The equation of state of the infinite-U Hubbard model on a chain with triangles, hexagons and four sites per cell

Spin-½ electrons move on an infinite one-dimensional lattice with sites A, B, C and D in each cell, and the operators c are projected so that no site is doubly occupied. Each cell's bonds, with the far end's cell offset in brackets, are of five types:
  α: A–C
  β: A–D
  γ: B–C
  δ: C–D
  ζ: A–B(1), B–A(1)
Coordination numbers are 4 for A, 3 for B and C, and 2 for D.

  H = −Σ_bonds t T_ij,

with T_ij = Σ_σ (c†_iσ c_jσ + h.c.) and n_i = n_i↑ + n_i↓. Here t = 1. Let e(n) be the ground-state energy per site at n electrons per site. What do bounds on it prove about the chemical potential, the charge gap at n = 1/4 and phase separation?

Bounds are rounded outwards (lower ones down, upper ones up), the lines' intercepts down and trial values Φ up. Percentages come from the printed numbers.

Lower bounds come from Anderson's argument. In a symmetry-averaged state equivalent terms have equal means, so one cell of H − μ Σ n_i has the same mean as any cluster operator h with the same total coefficient for each type of term. That mean is at least the lowest level of h over all particle numbers. The coefficients are optimized on the sites A0 B0 C0 D0 B1, and then on B0 A1 B1 C1 D1 A2 B2 C2 D2 B3, there with T_ij and S_i·S_j allowed on further pairs (S_i the spin at i), in 5 s a point. Sites are named by position, so B1 is site B of cell 1. Upper bounds are from matrix-product states of bond dimension up to 56. The gap between the two is given relative to the energy that the upper bound gains over uncorrelated sites, filled at random. These have energy 0.

At n = 1/4, with sites numbered from 1 as listed, the coefficients on five sites, at μ = −1.94, round to
  h = −T_13 − T_14 − T_23 − T_34 − 2 T_15 + 1.94 n_1 + 0.39 n_2 + 1.55 n_5 + 1.94 n_3 + 1.94 n_4.
With 0, 1, 2, … electrons the lowest levels are about 0.00, −0.972, −0.972, 0.32, 3.18, 7.76. The proved minimum gives e ≥ [−0.9725 − 1.94]/4 ≥ −0.729.

The table's other lower bounds, including all those on 10 sites, come from separate certificates that are not shown. Unless stated otherwise, what follows uses the better lower bound in each row. Each certificate holds at every density, as a line of slope μ below e(n).
n | lower bound, 5 sites | lower bound, 10 sites | upper bound | gap | the better bound's line
1/8 | −0.392 | −0.380 | −0.358 | 6.1% | −0.047 − 2.664n
1/4 | −0.729 | −0.655 | −0.622 | 5.3% | −0.319 − 1.344n
3/8 | −0.949 | −0.798 | −0.757 | 5.4% | −0.489 − 0.824n
1/2 | −0.985 | −0.851 | −0.804 | 5.8% | −0.859 + 0.016n
7/12 | −0.973 | −0.831 | −0.787 | 5.6% | −1.04 + 0.358n
5/8 | −0.938 | −0.805 | −0.765 | 5.2% | −1.349 + 0.87n
3/4 | −0.727 | −0.651 | −0.621 | 4.8% | −1.734 + 1.444n
5/6 | −0.523 | −0.482 | −0.442 | 9.0% | −2.627 + 2.573n
7/8 | −0.392 | −0.374 | −0.344 | 8.7% | −2.657 + 2.609n
Exactly, e(0) = 0.

Since e is convex, its slopes on either side of n lie between those of any chords to a lower and a higher density. The best chords give:
  n = 1/8: μ ≥ (−0.380 − 0)/0.125 ≥ −3.04 and μ ≤ (−0.622 + 0.380)/0.125 ≤ −1.93
  n = 1/4: μ ≥ (−0.655 + 0.358)/0.125 ≥ −2.38 and μ ≤ (−0.757 + 0.655)/0.125 ≤ −0.81
  n = 3/8: μ ≥ (−0.798 + 0.622)/0.125 ≥ −1.41 and μ ≤ (−0.804 + 0.798)/0.125 ≤ −0.04
  n = 1/2: μ ≥ (−0.851 + 0.757)/0.125 ≥ −0.76 and μ ≤ (−0.765 + 0.851)/0.125 ≤ 0.69
  n = 7/12: μ ≥ (−0.831 + 0.804)/(1/12) ≥ −0.33 and μ ≤ (−0.621 + 0.831)/(1/6) ≤ 1.26
  n = 5/8: μ ≥ (−0.805 + 0.804)/0.125 ≥ −0.01 and μ ≤ (−0.621 + 0.805)/0.125 ≤ 1.48
  n = 3/4: μ ≥ (−0.651 + 0.765)/0.125 ≥ 0.91 and μ ≤ (−0.344 + 0.651)/0.125 ≤ 2.46
  n = 5/6: μ ≥ (−0.482 + 0.621)/(1/12) ≥ 1.66 and μ ≤ (−0.344 + 0.482)/(1/24) ≤ 3.32
  n = 7/8: μ ≥ (−0.374 + 0.621)/0.125 ≥ 1.97
The charge gap at n = 1/4, the jump of the slope, is at most −0.81 + 2.38 = 1.57. Chords cannot show that it is positive.

If two densities coexist, e is linear between them. That rules out these pairs, and any that enclose them:
  0 and 1/4: mixed with weights 1/2 and 1/2, they have energy at least −0.328, but e(1/8) ≤ −0.358;
  1/8 and 3/8: mixed with weights 1/2 and 1/2, they have energy at least −0.589, but e(1/4) ≤ −0.622;
  1/4 and 1/2: mixed with weights 1/2 and 1/2, they have energy at least −0.753, but e(3/8) ≤ −0.757;
  3/8 and 5/8: mixed with weights 1/2 and 1/2, they have energy at least −0.802, but e(1/2) ≤ −0.804;
  1/2 and 3/4: mixed with weights 1/2 and 1/2, they have energy at least −0.751, but e(5/8) ≤ −0.765;
  5/8 and 5/6: mixed with weights 2/5 and 3/5, they have energy at least −0.612, but e(3/4) ≤ −0.621.

At a given μ the density minimizes e − μn. A line a + sn and a trial value Φ of e − μn then require a + (s − μ)n ≤ Φ.
  At μ = −1.5 the state with n = 1/4 reaches −0.247, so n ≥ (−0.247 + 0.047)/(−2.664 + 1.5) ≥ 0.17 and n ≤ (−0.247 + 0.489)/(−0.824 + 1.5) ≤ 0.36.
  At μ = −0.5 the state with n = 3/8 reaches −0.569, so n ≥ (−0.569 + 0.319)/(−1.344 + 0.5) ≥ 0.29 and n ≤ (−0.569 + 1.040)/(0.358 + 0.5) ≤ 0.55.
  At μ = 0.5 the state with n = 7/12 reaches −1.078, so n ≥ (−1.078 + 0.859)/(0.016 − 0.5) ≥ 0.45 and n ≤ (−1.078 + 1.734)/(1.444 − 0.5) ≤ 0.70.
  At μ = 1.5 the state with n = 3/4 reaches −1.746, so n ≥ (−1.746 + 1.349)/(0.87 − 1.5) ≥ 0.63 and n ≤ (−1.746 + 2.627)/(2.573 − 1.5) ≤ 0.83.